Sturmian bounds for H₇⁶⁺ as a piece of the body-centred cubic lattice

Nuclei 1–7, each of charge 1, are fixed at (0,2,2), (1,1,1), (1,1,3), (2,0,2), (2,2,0), (2,2,2) and (2,2,4), in units of 3/√3. An electron in ℝ³, at distances r₁, …, r₇ from them, has H = −½Δ − 1/r₁ − … − 1/r₇ in atomic units. We enclose its ground energy E.

Bounds are rounded outwards (lower ones down, upper ones up), and the ratios Mv/v up for E's lower bound and down for its upper one. Gaps and percentages of −E come from the printed bounds.

The point group C₂v makes the sites within {1,4}, {2,3} and {5,7} equivalent. The table gives the distances Rᵢⱼ, the potential of the other charges Zⱼ, and ⟨H⟩ (rounded up) in each nucleus's own 1s orbital. Distances, overlaps and matrices are shown rounded, but used unrounded.
site | to 1 | to 2 | to 3 | to 4 | to 5 | to 6 | to 7 | Σ Zⱼ/Rᵢⱼ | 1s energy
1 | 0 | 3 | 3 | 4.90 | 4.90 | 3.46 | 4.90 | 1.57 | −2.05
2 | 3 | 0 | 3.46 | 3 | 3 | 3 | 5.74 | 1.80 | −2.28
5 | 4.90 | 3 | 5.74 | 4.90 | 0 | 3.46 | 6.93 | 1.35 | −1.84
6 | 3.46 | 3 | 3 | 3.46 | 3.46 | 0 | 3.46 | 1.82 | −2.30
Site 6 gives E ≤ −2.30, and merging all 7 units of charge gives E ≥ −24.5.

In the inner product of −½Δ + k²/2, k/rᵢ = Σₙ Pᵢₙ/n, where Pᵢₙ projects on the n² Sturmians of shell n about site i (hydrogen orbitals, all with exponent k). So H ≥ −k²/2 exactly when K = Σ ZᵢPᵢₙ/n is at most k (Birman–Schwinger). Past shell N, replacing 1/n by 1/(N+1) raises K and gives a lower bound on E, while replacing it by 0 gives an upper bound. As Σₙ Pᵢₙ = 1, either leaves a finite matrix.

For N = 1, K ≤ 3.5 + ½Σ ZᵢPᵢ₁, and that sum's nonzero eigenvalues are those of Mᵢⱼ = S(Rᵢⱼ)Zⱼ, with the overlap S(R) = (1+kR)e^(−kR). For a positive v, the top one lies between the least and greatest (Mv)ᵢ/vᵢ (Collatz–Wielandt). At k = 4.1, S(3) = 6.1×10⁻⁵ and the rest are under 0.0005. With v = 1 the greatest ratio is 1.001. So K ≤ 3.5 + 1.001/2 ≤ 4.1, and E ≥ −8.405.
For the upper bound, K ≥ Σ ZᵢPᵢ₁. At k = 1.3, S(3) = 0.099, S(3.46) = 0.061, S(4.90) = 0.013, S(5.74) = 0.0048 and S(6.93) = 0.0012. Here are M, with its columns summed over equivalent sites, and a v:
M | 1,4 | 2,3 | 5,7 | 6 | v | Mv/v
1 | 1.013 | 0.198 | 0.025 | 0.061 | 3 | 1.375
2 | 0.198 | 1.061 | 0.104 | 0.099 | 4 | 1.360
5 | 0.025 | 0.104 | 1.001 | 0.061 | 2 | 1.369
6 | 0.122 | 0.198 | 0.122 | 1 | 4 | 1.350
So K reaches 1.350 ≥ 1.3, and E ≤ −0.845.

More shells, with k tuned, give these bounds in interval arithmetic. Only functions invariant under C₂v are needed, as the ground state is positive.
N | functions | tail 7/(N+1) | lower | upper | gap/(−E) | time
1 | 4 | 7/2 | −8.01 | −0.88 | 281% | 20 ms
2 | 15 | 7/3 | −4.51 | −1.29 | 127% | 10 ms
3 | 37 | 7/4 | −3.19 | −1.75 | 57% | 20 ms
4 | 73 | 7/5 | −2.73 | −2.12 | 24% | 30 ms
6 | 202 | 1 | −2.57 | −2.46 | 4.3% | 90 ms
8 | 430 | 7/9 | −2.548 | −2.516 | 1.3% | 0.2 s
12 | 1295 | 7/13 | −2.5395 | −2.5312 | 0.33% | 2.5 s
14 | 1988 | 7/15 | −2.5384 | −2.5331 | 0.21% | 7.5 s
From N = 8 to 14 the gap falls like N^−3.2. The upper bound passes site 6's −2.30 by N = 6. An uncertified Ritz calculation in 337 Gaussians gives −2.5363.

A cut only misprices the weight beyond it. Here, uncertified, are the N = 14 trial state's weights ⟨Pᵢₙ⟩ in percent, the Gaussians' ⟨1/rᵢ⟩ = −∂E/∂Zᵢ, and the same derivative of the N = 2 lower bound.
site | n=1 | 2 | 3 | 4 | 5 | 6 | 7 | n>7 | ⟨1/rᵢ⟩ | at N=2
1 | 3.3 | 8.5 | 20.9 | 32.4 | 24.1 | 6.3 | 0.9 | 3.6 | 0.379 | 1.25
2 | 13.5 | 18.9 | 24.9 | 24.2 | 12.1 | 2.7 | 1.4 | 2.3 | 0.534 | 1.47
5 | 0.3 | 1.7 | 7.2 | 19.4 | 28.9 | 22.6 | 10.1 | 9.8 | 0.267 | 1.07
6 | 17.8 | 22.8 | 26.3 | 21.6 | 7.6 | 1.0 | 1.2 | 1.7 | 0.595 | 1.36
So ⟨−½Δ⟩ ≈ −2.536 + 2×0.379 + 2×0.534 + 2×0.267 + 0.595 ≈ 0.42. Cutting only some sites from 8 shells to 2 drops the lower bound from −2.548 to −2.989 for {5,7} (17% of −E), −2.848 for {1,4} (12%), −2.748 for {2,3} (7.9%) and −2.621 for {6} (2.9%).

Taking one nucleus away, with the others fixed, releases its repulsion less the rise in E:
removed | N | new E | repulsion lost | net energy released
1 | 9 | [−2.209, −2.189] | [1.5677, 1.5678] | [1.218, 1.244]
2 | 9 | [−2.151, −2.128] | [1.7960, 1.7961] | [1.385, 1.414]
5 | 9 | [−2.294, −2.278] | [1.3486, 1.3487] | [1.088, 1.110]
6 | 12 | [−2.104, −2.093] | [1.8213, 1.8214] | [1.375, 1.393]
These bounds don't decide whether losing 2 or 6 releases most.